Klein–Gordon levels of a pion bound to a Gaussian O nucleus, from both sides

In the continuum in three dimensions (ħ = c = 1, unit mass), (E − V)²ψ = (1 − ∇²)ψ with V = −0.0584 erf(0.72r)/r. This models a fixed nucleus with Z = 8, with rounded parameters and no other forces, and mc² is taken as 139.6 MeV. Bound the lowest positive E for ℓ = 0 and ℓ = 1. Errors are relative to the binding energy 1 − E.

Bounds are rounded outwards (lower ones down, upper ones up). Errors come from the printed numbers.

In each sector, and for any φ(r), completing a square gives 1 − ∇² ≥ M = 1 + φ′ + (2ℓ + 2)φ/r − φ². A solution needs (E − V)² ≥ M somewhere, and V ≤ 0, so E ≥ inf L with L = V + √M. From above, a trial energy E < 1 is at or above the level once ⟨(E − V)²⟩ ≥ 1 + ⟨p²⟩ in some state, so any reduced radial function u gives E ≤ ⟨V⟩ + √(1 + ⟨p²⟩ − ⟨V²⟩ + ⟨V⟩²). From a simple start, and with coefficients from convex optimization, each step adds the term that does best and can be rounded and proved in interval arithmetic, with near ties going to the shorter formula. A few of the others, picked by rank, are compared with it, using unrounded and uncertified optima. The tables give L at a few radii, the lower bound's error, and the time to round and prove it. Errors are measured from the middle of a validated node count's interval.

Take ℓ = 0. As V ≥ −0.0584/r, N = ½ + √(0.25 − 0.00341056) ≈ 0.996578 gives E ≥ N/√(N² + 0.00341056) ≥ 0.998287 (1.2%).
1. With φ = 0.0588, M = 0.1176/r + 0.99654256 and L ≥ 0.998269, tightest at r = ∞.
2. Adding e^(−r) removes 52% of the error. That gain would be 101% as large with r/√(1 + r²) (a longer formula, which leaves nearly the same error) and 80% with r/√(2500 + r²). With φ = 0.05846 − 0.05e^(−r), M = 0.11692/r + 0.9965824284 − 0.1e^(−r)/r + 0.055846e^(−r) − 0.0025e^(−2r) and L ≥ 0.998289, tightest at r ≈ 9.0 and ∞.
3. Adding r/√(4 + r²) removes 70% of the error. That gain would be 47% as large with r e^(−0.5r) and 13% with r/(20 + r). With φ = 0.0347 − 0.034e^(−r) + 0.02352r/√(4 + r²), φ′ + 2φ/r = 0.0694/r + 0.034(r − 2)e^(−r)/r + 0.04704(6 + r²)/(4 + r²)^(3/2) and L ≥ 0.9983021, tightest at r ≈ 24.
A node count gives 0.998307677 < E < 0.998307678.
step | L(4) | L(11) | L(23) | L(41) | L(70) | error | time
1 | 0.998289 | 0.998301 | 0.998288 | 0.998281 | 0.998277 | 2.3% | 40 ms
2 | 0.998503 | 0.998291 | 0.998293 | 0.998293 | 0.998292 | 1.1% | 80 ms
3 | 0.998413 | 0.9983038 | 0.9983022 | 0.9983024 | 0.9983028 | 0.33% | 0.2 s
u = r e^(−0.058r) has ⟨p²⟩ = 0.003364, ⟨V⟩ ≈ −0.0033676829 and ⟨V²⟩ ≈ 0.0000202251, so the root is about 1.0016761533 and E ≤ 0.99830848 (0.047%). u = r^1.02 e^(−0.0589r) has ⟨p²⟩ ≈ 0.003335779, ⟨V⟩ ≈ −0.003354403 and ⟨V²⟩ ≈ 0.000019868, so the root is about 1.001662200 and E ≤ 0.99830780 (0.0072%). The Schrödinger level, near 0.99831335 with its rest mass, is too high by about 0.34%.

Take ℓ = 1. As V ≥ −0.0584/r, N = ½ + √(2.25 − 0.00341056) ≈ 1.9988627 gives E ≥ N/√(N² + 0.00341056) ≥ 0.9995734677 (0.00028%).
1. With φ = 0.02943, M = 0.11772/r + 0.9991338751 and L ≥ 0.9995668, tightest at r = ∞.
2. Adding 1/(5 + r) removes 99% of the error. That gain would be 99% as large with r/(25 + r²). With φ = 0.029196 + 0.0023/(5 + r), M = 0.116784/r + 0.999147593584 + 0.0092/(r(5 + r)) − 0.0001343016/(5 + r) − 0.00230529/(5 + r)² and L ≥ 0.999573374, tightest at r ≈ 72.
3. Adding r/√(25 + r²) removes 98% of the error. That gain would be 90% as large with r/(100 + r²). With φ = 0.02957 + 0.001163/(5 + r) − 0.00036599r/√(25 + r²), φ′ + 4φ/r = 0.11828/r + 0.001163(20 + 3r)/(r(5 + r)²) − 0.00036599(125 + 4r²)/(25 + r²)^(3/2) and L ≥ 0.9995734671, tightest at r ≈ 84.
A node count gives 0.99957346887 < E < 0.99957346888.
step | L(20) | L(48) | L(80) | L(120) | L(200) | error | time
1 | 0.9995868 | 0.9995762 | 0.9995726 | 0.9995708 | 0.9995692 | 1.6% | 30 ms
2 | 0.99957495 | 0.999573449 | 0.999573378 | 0.999573424 | 0.999573505 | 0.022% | 0.1 s
3 | 0.9995734681 | 0.9995734678 | 0.9995734671 | 0.9995734674 | 0.9995734684 | 0.00042% | 0.2 s
u = r² e^(−0.029r) has ⟨p²⟩ = 0.000841, ⟨V⟩ ≈ −0.0008467990 and ⟨V²⟩ ≈ 0.0000009560, so the root is about 1.0004202922 and E ≤ 0.999573494 (0.0059%).

Without the node counts, the best bounds above put the step from one of these levels to the next between 0.17668 and 0.17749 MeV.